The lowest G° level of four bosons on a centre of charge 10, by projecting the repulsion

Four identical spinless bosons of unit mass and charge −1 move around a fixed charge Z = 10. In the continuum and in atomic units, H = Σᵢ(pᵢ²/2 − 10/rᵢ) + Σᵢ<ⱼ 1/rᵢⱼ. The sector G° has L = 4 and odd parity, with multiplets at E₁ ≤ E₂ ≤ …. Enclose E₁.

Bounds and ranges are rounded outwards (lower ends down, upper ends up), with the blocks' levels rounded down. The shares kept and each step's gap come from the printed numbers.

Without repulsion the orbitals lie at −50/n², and G° begins with 1s²2p5g at −114.5; 1s²2p6g at −113.889. So E₁ ≥ −114.5. As Z → ∞ the lowest level becomes 1s²2p5g. The hydrogenic Slater integrals of 1s²2p5g, in units of Z, are F⁰ = 5/8 for 1s²; F⁰ = 59/243, G¹ = 112/2187 for 1s2p; F⁰ = 0.04000, G⁴ = 325/3265173504 for 1s5g; F⁰ = 0.03999, F² = 0.002634, G³ = 1.267×10⁻⁴, G⁵ = 8.897×10⁻⁵ for 2p5g.

For a projector P on pair functions, Cauchy–Schwarz gives 1/r₁₂ ≥ P(P r₁₂ P)⁻¹P (Bazley). With a single function this replaces ⟨1/r₁₂⟩ by 1/⟨r₁₂⟩. At Z = 10 the six pairs of 1s²2p5g G° are:
pair | number | ⟨1/r₁₂⟩ | ⟨r₁₂⟩ | share kept
1s² S | 1 | F⁰ = 6.250 | 0.2188 | 73%
1s2p P° | 2 | F⁰ + G¹/3 = 2.599 | 0.5108 | 75%
1s5g G | 2 | F⁰ + G⁴/9 = 0.4000 | 2.754 | 91%
2p5g G° | 1 | F⁰ − F²/5 − G³/21 + G⁵/33 = 0.3946 | 2.798 | 91%
Summed over pairs, that keeps 9.57 of a repulsion of 12.6.

Let P cover all pairs from 1s, 2p, 5g, so that a boson outside this set feels no repulsion. Lower all omitted orbitals of each l to the first of them, written for instance ≥6g (Fox). This comparison Hamiltonian splits into blocks. The inner block, with all four in the set, has eight states, starting at −104.914. The others have infinitely degenerate levels. Here are the lowest few, one for each symmetry of the core, which is named by its largest component:
1s²2p P° + ≥6g: −103.997 − 50/36 ≥ −105.386
1s² S + ≥3d, ≥4f: −95.412 − 50/9 − 50/16 ≥ −104.093
1s²5g G + ≥3p: −96.686 − 50/9 ≥ −102.242
The first undercuts −104.914, so E₁ ≥ −105.386.

Next we add hydrogenic shells or compact orbitals r^(l+j) exp(−20r), j = 0, 1, …, whose one-boson levels are also replaced by lower bounds. Compact (1,1) means one s and one p in all. At each step E₁ lies above the lesser of the two block columns, and below full CI in the same orbitals, all verified in interval arithmetic. Gaps are relative to 11.750, the best CI energy's rise above −114.5, and times leave out the integrals and the other moves.
step | added | states | inner block's lowest level | lowest other block | CI | gap | seconds | other moves tried, and their gaps
1 | 1s, 2p, 5g | 8 | −104.914 | P° + ≥6g at −105.386 | −101.860 | 30% | 0.2 | –
2 | compact (1,1) | 30 | −103.780 | P° + ≥6g at −104.252 | −101.972 | 19% | 0.08 | 6g–7g: 25%
3 | compact (2,2,1) | 178 | −103.349 | P° + ≥6g at −103.820 | −102.142 | 14% | 0.2 | 6g–7g: 14%
4 | 6g–7g | 972 | −103.417 | P° + ≥8g at −103.213 | −102.318 | 9.4% | 0.5 | compact (3,3,2,1): 11%
5 | 3p, 8g | 2508 | −103.291 | P° + ≥9g at −102.923 | −102.633 | 5.6% | 0.9 | compact (3,3,2,1): 6.3%
6 | compact (3,3,2,1) | 7874 | −103.093 | S + ≥3d, ≥4f at −102.728 | −102.696 | 3.4% | 2.0 | 4p, 9g: 5.0%
7 | compact (5,4,3,2) | 19876 | −102.995 | S + ≥3d, ≥4f at −102.696 | −102.732 | 2.2% | 4.5 | 4p, 9g: 3.0%
8 | 4p, 9g | 31729 | −102.980 | S + ≥3d, ≥4f at −102.696 | −102.750 | 2.0% | 7.7 | –
Step 4 moves the limiting block's ≥6g to ≥8g, worth 50(1/36 − 1/64) = 0.608, and the bound, now set by the inner block, gains 0.403. Thus −102.980 ≤ E₁ ≤ −102.750, from step 8.

These diagnostics are uncertified, and use unrounded values. The last CI state's repulsion of 10.8 comes mainly from the pair symmetries below. The fourth column is the share that the projection misses in each step's own CI state. The last is how far the lowest inner level, whichever state that then is, falls if this symmetry's repulsion is dropped.
symmetry | pairs | repulsion | missed at steps 1–8 | fall
S | 1.00 | 5.94 | 27%, 6.5%, 3.2%, 3.2%, 3.2%, 2.3%, 1.8%, 1.8% | 5.99
P° | 2.00 | 4.06 | 25%, 15%, 7.1%, 7.1%, 4.4%, 2.1%, 1.3%, 1.3% | 4.52
G | 2.00 | 0.561 | 9.2%, 9.2%, 9.2%, 0.21%, 0.20%, 0.20%, 0.21%, 0.20% | 0.647
G° | 1.00 | 0.278 | 9.4%, 9.4%, 9.4%, 0.71%, 1.0%, 1.0%, 1.0%, 0.99% | 0.296
In all 0.16 is missed, 66% of it in S pairs, against a last gap of 0.230. Traces aside, the CI state (in brackets, the inner block's) has 2.000 (2.000) s, 1.000 (1.000) p and 1.000 (1.000) g bosons, and in unscreened orbitals it includes 66% (67%) 1s²2p5g, 27% (26%) 1s²2p6g, 4.2% (3.5%) 1s²3p5g and 1.7% (1.3%) 1s²3p6g.

A core with L = 0 and even parity can't couple with a free boson to G°. The G° continuum starts at the lowest P° level of three bosons, which a separate calculation puts in [−101.81, −101.80]. So E₁ is bound by 0.94 to 1.18. With the inner block's next level in place of its lowest, the lower bound on E₂ first clears −102.750 at step 7, with −102.696, which proves E₂ − E₁ ≥ 0.054.

Beyond first order, Δ = E₁ + (229/200)Z² − 1.26420Z lies in [−1.122, −0.892]. Projection and CI at other charges give:
Z = 6 (1s, 2p–3p, 3d–4d, 5g–9g + 14 compact): E₁ in [−34.647, −34.528], Δ in [−1.013, −0.893]
Z = 18 (1s, 2p–3p, 5g–6g + 25 compact): E₁ in [−349.395, −349.121], Δ in [−1.171, −0.896]